Raising a lower bound with batches of operators: two N–H σ bonds and one lone pair of ammonia oxide

Ammonia oxide (H₃NO, SMILES [NH3+][O-]). Bond lengths in Å: N–H4, N–H5 1.04. We keep 6 electrons in 5 delocalized RHF/def2-SVP orbitals, named by their main parts, and freeze the other 12. Filled in the mean field: 1 = σ(N–H4) + σ(N–H5), 2 = σ(N–H4) − σ(N–H5), 3 = p(O). Empty: 4 = σ*(N–H5) + σ*(N–H4), 5 = σ*(N–H5) − σ*(N–H4).

Let a_p and b_p remove an up and a down electron from orbital p, and E_pq = a_p†a_q + b_p†b_q. Then H = Σ h_pq E_pq + ½ Σ (pq|rs) (E_pq E_rs − δ_qr E_ps) is defined by these rounded integrals, with h_pq = h_qp and (pq|rs) = (qp|rs) = (rs|pq). Any others are set to zero. That can drop small repulsion integrals, apart from their mean field, which we add to h. With that and the rounding, this H is only a model of the active space. Energies are in millihartree.
h11 = −3388, h22 = −3037, h33 = −2355, h44 = −2164, h55 = −2158, h13 = −14, h14 = −400, h15 = 5, h23 = −64, h24 = 10, h25 = 334, h34 = −8, h35 = 50, h45 = 2
(11|11) = 708, (11|22) = 591, (11|33) = 320, (11|44) = 591, (11|55) = 559, (22|22) = 582, (22|33) = 352, (22|44) = 518, (22|55) = 552, (33|33) = 697, (33|44) = 299, (33|55) = 326, (44|44) = 542, (44|55) = 516, (55|55) = 560
(12|12) = 131, (13|13) = 15, (14|14) = 127, (15|15) = 49, (23|23) = 41, (24|24) = 58, (25|25) = 127, (34|34) = 10, (35|35) = 19, (45|45) = 112
(11|12) = −3, (11|13) = 20, (11|14) = 134, (11|15) = −2, (11|23) = 71, (11|24) = −2, (11|25) = −66, (11|34) = −3, (11|35) = 11, (11|45) = −2, (22|12) = −9, (22|13) = 9, (22|14) = 78, (22|15) = −4, (22|23) = 52, (22|24) = 2, (22|25) = −89, (22|34) = −2, (22|45) = 6, (33|12) = 12, (33|13) = −19, (33|14) = 32, (33|15) = 4, (33|23) = −92, (33|24) = −8, (33|25) = −35, (33|34) = 17, (33|35) = −61, (33|45) = −7, (44|12) = −5, (44|13) = 15, (44|14) = 83, (44|15) = −2, (44|23) = 59, (44|25) = −34, (44|34) = −4, (44|35) = 17, (55|12) = −2, (55|13) = 12, (55|14) = 61, (55|15) = −2, (55|23) = 54, (55|25) = −78, (55|34) = −5, (55|35) = 8
(12|13) = 38, (12|15) = 22, (12|23) = 5, (12|24) = −39, (12|25) = −2, (12|34) = −17, (12|35) = 3, (12|45) = −102, (13|14) = 2, (13|15) = 10, (13|23) = 12, (13|24) = −14, (13|34) = −8, (13|35) = 6, (13|45) = −33, (14|15) = −2, (14|23) = 4, (14|24) = −3, (14|25) = −92, (14|34) = 6, (14|35) = −23, (15|24) = −49, (15|34) = −18, (15|35) = 4, (15|45) = −42, (23|24) = −2, (23|34) = −7, (23|35) = 19, (23|45) = −6, (24|25) = 4, (24|34) = 20, (24|35) = −3, (24|45) = 56, (25|34) = −4, (25|35) = 28, (25|45) = 2, (34|35) = −6, (34|45) = 24, (35|45) = −6

E₀ is the lowest energy of this finite-basis H for N↑ = 3 up and N↓ = 3 down electrons. Write u_p = a_p†a_p and d_p = b_p†b_p for the occupations. ⟨H⟩ is linear in the moments, the expectation values of normal-ordered products, which make up the reduced density matrices (RDMs). As H is real, we can take the state to be real, so that a product and its adjoint have the same moment. We also average every state over exchanging up and down, so that ⟨d1⟩ = ⟨u1⟩ and so on. Minimizing ⟨H⟩ over all values of the moments that meet a chosen set of necessary conditions is a semidefinite program, and gives a lower bound (the variational 2-RDM method, or bootstrap).

The N-representability conditions that we impose are:
- Sum rules: ⟨(N↑ − 3)X⟩ = ⟨(N↓ − 3)X⟩ = 0, where X is 1, a_p†a_q or b_p†b_q.
- Box bounds: a product of occupations has a moment between 0 and 1, and any other moment is within ±0.5.
- ⟨A†A⟩ ≥ 0 for each single operator A that is a product of one or two creators or annihilators.
- The square O†O has ⟨O†O⟩ ≥ 0 for every real combination O of the operators in a chosen basis, so that their moment matrix ⟨A†B⟩ is positive semidefinite. It has a block for each way of changing N↑ and N↓, up to exchanging them: a†a (with b†b and 1), a†b, aa, ba, a†a†, a†b†, a and a†. Complete blocks give the P (pair), Q (hole pair) and G (particle–hole) conditions.

This H is small enough to diagonalize, so we do that first. To make a trial state, we take the main kets of the exact lowest state, and optimize and round their amplitudes. This trial state, which we don't normalize, gives an upper bound. In its kets, pq creates the singlet pair a_p†b_q† + a_q†b_p†, and pp creates a_p†b_p†.
ψ = 500|11 22 33⟩ − 36|11 33 55⟩ − 30|22 33 44⟩ − 18|11 33 44⟩ − 16|12 33 45⟩ + 11|11 23 55⟩ − 11|22 33 55⟩ + 8|11 23 44⟩ − 7|11 22 55⟩ − 7|13 22 45⟩ + 7|14 25 33⟩ + 5|33 44 55⟩ − 4|11 22 44⟩ − 3|14 22 33⟩ + 2|11 22 45⟩ − 2|11 23 45⟩ + 2|13 22 44⟩ − |23 44 55⟩
Its energy is U ≈ −10931.583, and its correlation energy, counted from its first ket, is 37. The orbitals hold 1.98, 1.98, 2.00, 0.02 and 0.02 electrons. By the gap we mean U minus the lower bound, and by a gain or loss a rise or fall of the lower bound. We also solve with complete blocks beforehand, and use that bound and E₀ to judge our progress and decide when to stop.

We start from the 109 operators that come nearest to annihilating ψ, and add 10 by a quick search that, after each solve, takes the candidate with the highest estimated gain per operator. That gives this basis:
Complete blocks: a†b†
Block a†a: all but the constant, u1, u2, u3, a4†a2, a4†a3, a5†a1, a5†a2, a5†a3, d1, d2, d3, b4†b2, b4†b3, b5†b1 and b5†b3
Block a†b: all but a4†b1, a4†b2, a4†b3, a5†b1, a5†b2 and a5†b3
Block aa: all but a2a1, a3a1 and a3a2
Block ba: all but b2a1, b3a1, b1a2, b1a3, b2a3 and b3a3
Block a†a†: all but a4†a5†
Block a: a4, a5
Block a†: a1†, a2†, a3†
The bound is then −10939.08.

For a large molecule, one solve for each operator is too slow, so here we add batches of up to 4. A candidate is an operator or small group that would give its block a negative eigenvalue at the minimizer, and its square is that of the lowest eigenvector. In each round we shortlist up to 80 candidates, by cheap estimates that use ψ. Choices are made before rounding, and ties or very near ties are broken arbitrarily. Gains, losses and computed bounds follow from the rounded gaps, so a very small gain or loss shows as zero. Moments, matrix entries, weights and other diagnostics are each rounded from unrounded values, so they can disagree in the last digits, or show as zero when small. Numbers are computed in floating point unless they are called proved. Proved bounds are rounded outwards, and the windows between them come from the printed numbers, as do percentages. By the minimizer we mean the optimal moments, taken near their analytic centre if they aren't unique.

If a square averages to −v at the minimizer, forcing it up to zero should raise the bound by about kv²/2, where k is its stiffness. A new operator often gains more than that, since it allows other squares too. One extra solve gives the stiffness of every square: 1/k = gᵀ(∇²Φ)⁻¹g, where g is the gradient of that average with respect to the independent moments, and Φ = −μ Σ log det is the interior-point solver's barrier, summed over the blocks and scalar inequalities, at the central path's point with μ = gap/200.

Candidates can overlap, if they push the minimizer the same way. With C_ij = g_iᵀ(∇²Φ)⁻¹g_j, the overlap of two is C_ij/√(C_ii C_jj), and a batch's joint estimate is the maximum of w·v − wᵀCw/2 over weights w ≥ 0. We fill batches in several ways: by violation per operator, by estimate per operator, by whatever adds most to the joint estimate per operator, and by estimate within each of the two most promising blocks, if that gives a full batch that is new. We then solve again for each batch and keep the best. The gains of single candidates and pairs are shown only for comparison, and the pairs are mostly those with the lowest and highest overlaps.

The dual solution is a certificate: it writes ⟨H⟩ as the bound plus nonnegative terms, such as weighted squares. A term's slack is its value in ψ, so the slacks add up to the gap and show where the bound, or ψ, falls short. In a tight certificate, an operator's square can therefore have a large weight only if the operator nearly annihilates ψ. A certificate's split into squares isn't unique, so squares that we quote in different places can come from different splits.

Round 1. The gap is 7.50.
Slack in each block or other part of the certificate, leaving out any that rounds to zero: a†a 4.9, a†b 1.0, ba 0.3, a†a† 0.2, a†b† 1.1.
The candidates in any of the batches:
add | lowest eigenvector of the enlarged matrix | eigenvalue −v | eigenvector's square in ψ | k | kv²/2 | gain
a4†a2 | 0.6 b1†b5 − 0.5 b2†b4 − 0.4 a2†a4 − 0.05 a4†a2 + … | −0.0016 | 0.0015 | 170000 | 0.22 | 0.62
a5†a2 | 0.5 a1†a4 − 0.5 a2†a5 + 0.5 b1†b4 − 0.08 a5†a2 + … | −0.0037 | 0.0024 | 310000 | 2.1 | 1.28
b4†b2 | 0.6 a1†a5 − 0.5 a2†a4 − 0.4 b2†b4 − 0.05 b4†b2 + … | −0.0016 | 0.0014 | 180000 | 0.23 | 0.65
b5†b3 | 0.7 a2†a5 + 0.4 a3†a5 − 0.4 a1†a4 + 0.05 b5†b3 + … | −0.0023 | 0.0027 | 220000 | 0.58 | 1.10
a4†b1, a5†b2 | 0.8 a1†b4 − 0.6 a2†b5 − 0.2 a3†b5 − 0.2 a4†b4 + … | −0.0054 | 0.0018 | 15000 | 0.22 | 0.27
a4†b2 | 0.7 a1†b2 + 0.5 a2†b1 + 0.3 a1†b3 − 0.014 a4†b2 + … | −0.00010 | 0.0012 | 560000 | <0.01 | 0.04
a5†b1 | 0.7 a1†b2 + 0.5 a2†b1 + 0.3 a1†b3 − 0.007 a5†b1 + … | −0.000031 | 0.0011 | 1500000 | <0.01 | 0.01
Some pairs of them:
one | other | overlap | gain from both
a4†a2 | b4†b2 | 0.99 | 0.65
a4†a2 | a5†b1 | 0.11 | 0.62
a5†a2 | a4†b1, a5†b2 | −0.33 | 2.22
a4†b2 | a5†b1 | 0.57 | 0.04
The batches:
filled by | candidates | sum of estimates | joint estimate | gain
most violated | a5†a2; a4†b1, a5†b2; b5†b3 | 2.90 | 3.7 | 3.13
highest estimates | a5†a2; b5†b3; b4†b2; a4†a2 | 3.13 | 2.6 | 2.80
best joint estimate | a5†a2; b5†b3; a4†b1, a5†b2 | 2.90 | 3.7 | 3.13
block a†b only | a4†b1, a5†b2; a4†b2; a5†b1 | 0.22 | 0.22 | 0.40
We keep a5†a2, b5†b3, a4†b1 and a5†b2.

Round 2. The gap is 4.37.
Terms with most slack, taking at most one from each block: the square of a2†a4 − b1†b5 − a1†a5 + 0.99 b2†b4 + … with weight 84 has 1.2; the square of a1†b2 + 0.55 a2†b1 + 0.38 a1†b3 + 0.37 a3†b1 + … with weight 265 has 0.5; the square of a1†b2† + a2†b1† − 0.47 a2†b2† + 0.41 a1†b3† + … with weight 318 has 0.28.
The candidates in any of the batches:
add | eigenvector | −v | in ψ | k | kv²/2 | gain
a4†a2 | 0.6 b1†b5 − 0.5 b2†b4 − 0.3 a2†a4 − 0.05 a4†a2 + … | −0.0015 | 0.0013 | 520000 | 0.59 | 0.83
a4†a2, a5†a1 | 0.6 b2†b4 − 0.6 b1†b5 + 0.2 b3†b4 + 0.2 a5†a4 + … | −0.0024 | 0.00069 | 360000 | 1.0 | 1.45
a4†a3 | 0.4 b1†b5 − 0.4 a2†a4 − 0.3 a5†a4 − 0.02 a4†a3 + … | −0.00032 | 0.0018 | 1800000 | 0.09 | 0.18
b4†b2 | 0.6 a1†a5 − 0.5 a2†a4 − 0.3 b2†b4 − 0.05 b4†b2 + … | −0.0015 | 0.0013 | 520000 | 0.59 | 0.83
b4†b3 | 0.4 a1†a5 − 0.4 a1†a4 − 0.3 b5†b4 − 0.022 b4†b3 + … | −0.00040 | 0.0016 | 1500000 | 0.12 | 0.23
a5†b3 | 0.7 a1†b4 − 0.6 a2†b5 − 0.5 a3†b5 + 0.04 a5†b3 + … | −0.0015 | 0.00047 | 240000 | 0.27 | 0.19
b2a1 | 0.5 b5a4 + 0.5 b4a2 + 0.4 b4a5 − 0.04 b2a1 + … | −0.00086 | 0.0024 | 200000 | 0.07 | 0.05
b2a1, b1a2 | 0.6 b5a4 + 0.6 b4a5 + 0.3 b4a2 + 0.3 b2a4 + … | −0.0025 | 0.0012 | 66000 | 0.21 | 0.21
b2a3 | 0.7 b4a4 + 0.6 b5a5 + 0.08 b2a2 + 0.03 b2a3 + … | −0.00085 | 0.00041 | 430000 | 0.16 | 0.11
b3a3 | 0.7 b4a4 + 0.6 b5a5 − 0.1 b2a4 + 0.02 b3a3 + … | −0.00038 | 0.0010 | 450000 | 0.03 | 0.05
Some pairs of them:
one | other | overlap | gain from both
a4†a2 | b4†b2 | 1.00 | 0.95
a4†a2, a5†a1 | a5†b3 | −0.08 | 1.66
a4†a3 | b4†b3 | 0.85 | 0.31
b4†b3 | b3a3 | 0.01 | 0.27
The batches:
filled by | candidates | sum of estimates | joint estimate | gain
most violated | a4†a2; b4†b2; a5†b3; b2a1 | 1.52 | 0.90 | 1.14
highest estimates | b4†b2; a4†a2; a5†b3; b2a3 | 1.61 | 1.1 | 1.25
best joint estimate | b4†b2; a5†b3; a4†a2, a5†a1 | 1.86 | 1.4 | 1.68
block a†a only | b4†b2; a4†a2; b4†b3; a4†a3 | 1.39 | 0.67 | 1.30
block ba only | b2a3; b2a1, b1a2; b3a3 | 0.40 | 0.37 | 0.40
We keep a4†a2, a5†a1, b4†b2 and a5†b3. To see why b2†b4 and a5†a1 go together, note that b2†b4|12 33 45⟩ = −a5†a1|11 22 33⟩. These kets have amplitudes −16 and 500 in ψ, so they cancel in b2†b4 − 0.032 a5†a1. Its square averages to 0.0018 in ψ, against 0.0028 for b2†b4 alone.

Round 3. The gap is 2.686.
Slack by part: a†a 1.60, a†b 0.44, ba 0.17, a†a† 0.13, a†b† 0.35.
Terms with most slack: the square of b2†b4 − 0.69 b1†b5 + 0.48 a1†a4 − 0.44 a2†a5 + … with weight 364 has 0.5; the square of a1†b1 + 0.8 a2†b2 + 0.54 a3†b2 + 0.53 a1†b2 + … with weight 135 has 0.24; the square of b4a4 + 0.86 b5a5 − 0.68 b2a5 + 0.45 b1a4 + … with weight 73 has 0.17.
The candidates in any of the batches:
add | eigenvector | −v | in ψ | k | kv²/2 | gain
1 | 0.6 a1†a4 − 0.5 a2†a5 + 0.5 b1†b4 + 0.04 + … | −0.0015 | 0.0014 | 130000 | 0.15 | 0.300
u1 | 0.6 a1†a4 − 0.5 a2†a5 + 0.5 b1†b4 + 0.04 u1 + … | −0.0015 | 0.0014 | 130000 | 0.15 | 0.301
u2 | 0.6 a1†a4 − 0.5 a2†a5 + 0.5 b1†b4 + 0.04 u2 + … | −0.0015 | 0.0014 | 130000 | 0.15 | 0.300
u3 | 0.6 a1†a4 − 0.5 a2†a5 + 0.5 b1†b4 + 0.04 u3 + … | −0.0014 | 0.0014 | 130000 | 0.13 | 0.299
a4†a3 | 0.6 b2†b4 − 0.6 b1†b5 + 0.3 b3†b4 + 0.03 a4†a3 + … | −0.0010 | 0.00037 | 700000 | 0.35 | 0.620
a5†a3 | 0.5 a2†a5 + 0.5 b2†b5 − 0.4 a1†a4 + 0.024 a5†a3 + … | −0.00026 | 0.00040 | 1100000 | 0.037 | 0.070
d1 | 0.6 a1†a4 − 0.5 a2†a5 + 0.5 b1†b4 + 0.04 d1 + … | −0.0015 | 0.0014 | 130000 | 0.15 | 0.301
d2 | 0.6 a1†a4 − 0.5 a2†a5 + 0.5 b1†b4 + 0.04 d2 + … | −0.0015 | 0.0014 | 130000 | 0.15 | 0.299
b3a1 | 0.7 b4a4 + 0.5 b5a5 − 0.3 b2a5 + 0.011 b3a1 + … | −0.000079 | 0.00090 | 1000000 | 0.003 | 0.012
b1a2 | 0.6 b4a4 + 0.5 b5a5 − 0.4 b2a5 − 0.01 b1a2 + … | −0.000045 | 0.00093 | 1800000 | 0.002 | 0.007
b2a3 | 0.7 b4a4 + 0.7 b5a5 + 0.08 b2a2 + 0.03 b2a3 + … | −0.00085 | 0.00036 | 410000 | 0.15 | 0.102
b3a3 | 0.7 b4a4 + 0.6 b5a5 − 0.2 b2a5 + 0.02 b3a3 + … | −0.00035 | 0.00082 | 470000 | 0.029 | 0.048
Some pairs of them:
one | other | overlap | gain from both
u1 | d1 | 1.00 | 0.315
u2 | u3 | 1.00 | 0.311
u2 | d2 | 1.00 | 0.309
d2 | b2a3 | −0.18 | 0.429
The batches:
filled by | candidates | sum of estimates | joint estimate | gain
most violated | u1; d1; 1; u2 | 0.60 | 0.13 | 0.340
highest estimates | a4†a3; b2a3; u1; 1 | 0.80 | 0.66 | 1.098
best joint estimate | a4†a3; d2; b2a3; a5†a3 | 0.687 | 0.72 | 1.331
block a†a only | a4†a3; u1; 1; u3 | 0.78 | 0.51 | 1.022
block ba only | b2a3; b3a3; b3a1; b1a2 | 0.184 | 0.15 | 0.171
We keep a4†a3, a5†a3, d2 and b2a3.

With 12 operators added, the bound is −10932.938 and the gap is 1.355. We stop here, because little is left to gain in this way.

To judge what completing one block would gain, we can add up kv²/2 over the negative eigenvectors that it would have at the last minimizer:
block | lowest eigenvalue | Σ kv²/2 | gain
a†a | −0.00028 | 0.020 | 0.070
a†b | −0.0012 | 0.14 | 0.163
aa | 0.0001 | 0 | 0.000
ba | −0.00042 | 0.054 | 0.074
a†a† | −0.000012 | <0.001 | 0.002
Completing every block, which gives all of P, Q and G, would leave a gap of 1.069. Adding the T1 and T2 conditions as well, ⟨O†O + OO†⟩ ≥ 0 for every cubic O, would leave 0.135.

The sum-of-squares certificate for the conditions that we chose, rounded to rational numbers and verified in exact arithmetic, proves E₀ ≥ −10932.939. These are some of its main squares:
weight | operator | slack
742 | b1†b4 − 0.68 b2†b5 + 0.34 a1†a4 − 0.28 b3†b5 + … | 0.15
574 | b2†b4 − 0.75 b1†b5 + 0.33 b3†b4 − 0.23 a1†a5 + … | 0.22
321 | b1†b2 − 0.86 b4†b5 − 0.54 a4†a5 + 0.5 a1†a2 + … | 0.42
263 | b2†b5 + 0.75 a2†a5 + 0.22 a1†a4 − 0.16 b3†b5 + … | 0.07
206 | a1†b1† + 0.68 a2†b2† + 0.18 a1†b4† + 0.18 a4†b1† + … | 0.02
141 | a2†b5 − 0.86 a1†b4 + 0.31 a1†b1 + 0.3 a2†b2 + … | 0.05
Since b1†b4 puts an electron into the nearly full σ(N–H4) + σ(N–H5), it nearly annihilates ψ, and its square averages to only 0.0061 there.
Since b2†b4 takes an electron from the nearly empty orbital 4, it nearly annihilates ψ, and its square averages to only 0.0028 there.

With the trial state, we have proved −10932.939 ≤ E₀ ≤ −10931.583, a window of 1.356, or 3.7% of ψ's correlation energy. Our earlier diagonalization gave E₀ ≈ −10931.717, so the lower bound is off by 1.222 and the upper by 0.134.